A waveguide of width 4 with one bulge

x | 0 | 2 | 5 | 11 | 12 | 18 | 20 | 23 | 25
ceiling | 4 | 1 | 2 | 1 | 1 | −2 | −4 | −5 | −2
floor | 0 | −1 | −2 | −3 | −4 | −5 | −6 | −7 | −6

Two hard walls run straight between these heights, and level beyond them. Bound the eigenvalues λₙ of −∇² below the continuum.

Bounds are rounded outwards (lower ones down, upper ones up).

The continuum's edge is π²/16 = 0.6168503. A cross-section of width w costs at least V = π²/w², so the lowest level of −f″ + Vf is a lower bound. Trial states f(x) times the local transverse ground state instead see W = V + (π²(a² + ab + b²)/3 + (a − b)²/4)/w², where a and b are the floor's and ceiling's slopes. So every level of −f″ + Wf is an upper bound (Born–Huang).

x | w | a, b | Ww²
0 to 2 | 4 to 2 | −1/2, −3/2 | 25π²/12 + 1/4 = 20.81
2 to 5 | 2 to 4 | −1/3, 1/3 | 28π²/27 + 1/9 = 10.35
5 to 11 | 4 | −1/6, −1/6 | 37π²/36 = 10.14
11 to 12 | 4 to 5 | −1, 0 | 4π²/3 + 1/4 = 13.41
12 to 18 | 5 to 3 | −1/6, −1/2 | 121π²/108 + 1/36 = 11.09
18 to 20 | 3 to 2 | −1/2, −1 | 19π²/12 + 1/16 = 15.69
20 to 23 | 2 | −1/3, −1/3 | 10π²/9 = 10.97
23 to 25 | 2 to 4 | 1/2, 3/2 | 25π²/12 + 1/4 = 20.81

At the energy edge − κ², the solution that decays on the left starts with f′/f = κ. By Sturm, a level lies lower exactly if f has a node or ends with f′/f < −κ. In unit steps, integrate with each step's least V at κ = 0.25, and with its largest W at κ = 0. The integration carries unrounded values.

to x | w there | least V | f′/f | largest W | f′/f
1 | 3 | 0.617 | 0.250 | 2.312 | 1.123
2 | 2 | 1.097 | 0.587 | 5.203 | 2.123
3 | 8/3 | 1.388 | 0.851 | 2.587 | 1.438
4 | 10/3 | 0.888 | 0.652 | 1.455 | 0.983
5 | 4 | 0.617 | 0.435 | 0.931 | 0.670
6 | 4 | 0.617 | 0.348 | 0.634 | 0.412
7 | 4 | 0.617 | 0.305 | 0.634 | 0.305
8 | 4 | 0.617 | 0.282 | 0.634 | 0.247
9 | 4 | 0.617 | 0.269 | 0.634 | 0.212
10 | 4 | 0.617 | 0.261 | 0.634 | 0.189
11 | 4 | 0.617 | 0.257 | 0.634 | 0.174
12 | 5 | 0.395 | 0.069 | 0.838 | 0.327
13 | 14/3 | 0.395 | −0.092 | 0.509 | 0.161
14 | 13/3 | 0.453 | −0.218 | 0.590 | 0.115
15 | 4 | 0.526 | −0.317 | 0.693 | 0.170
16 | 11/3 | 0.617 | −0.371 | 0.825 | 0.314
17 | 10/3 | 0.734 | −0.309 | 0.998 | 0.510
18 | 3 | 0.888 | −0.011 | 1.232 | 0.718
19 | 5/2 | 1.097 | 0.455 | 2.510 | 1.322
20 | 2 | 1.579 | 0.916 | 3.922 | 1.803
21 | 2 | 2.467 | 1.348 | 2.742 | 1.474
22 | 2 | 2.467 | 1.381 | 2.742 | 1.459
23 | 2 | 2.467 | 1.383 | 2.742 | 1.458
24 | 3 | 1.097 | 0.847 | 5.203 | 2.130
25 | 4 | 0.617 | 0.496 | 2.312 | 1.349

The first ends above −0.25 with no node, so no level is below 0.5543. The second fails to show binding. These and finer steps give these levels, where with V only the first is a bound:

step | levels with V | with W
1 | 0.5591 | unbound
1/4 | 0.5848 | unbound
1/32 | 0.5931 | unbound

Neumann cuts at x = 0 and 25 leave level 1 at or above 0.6499, so no level lies below the edge. The stepped V also has one spurious level.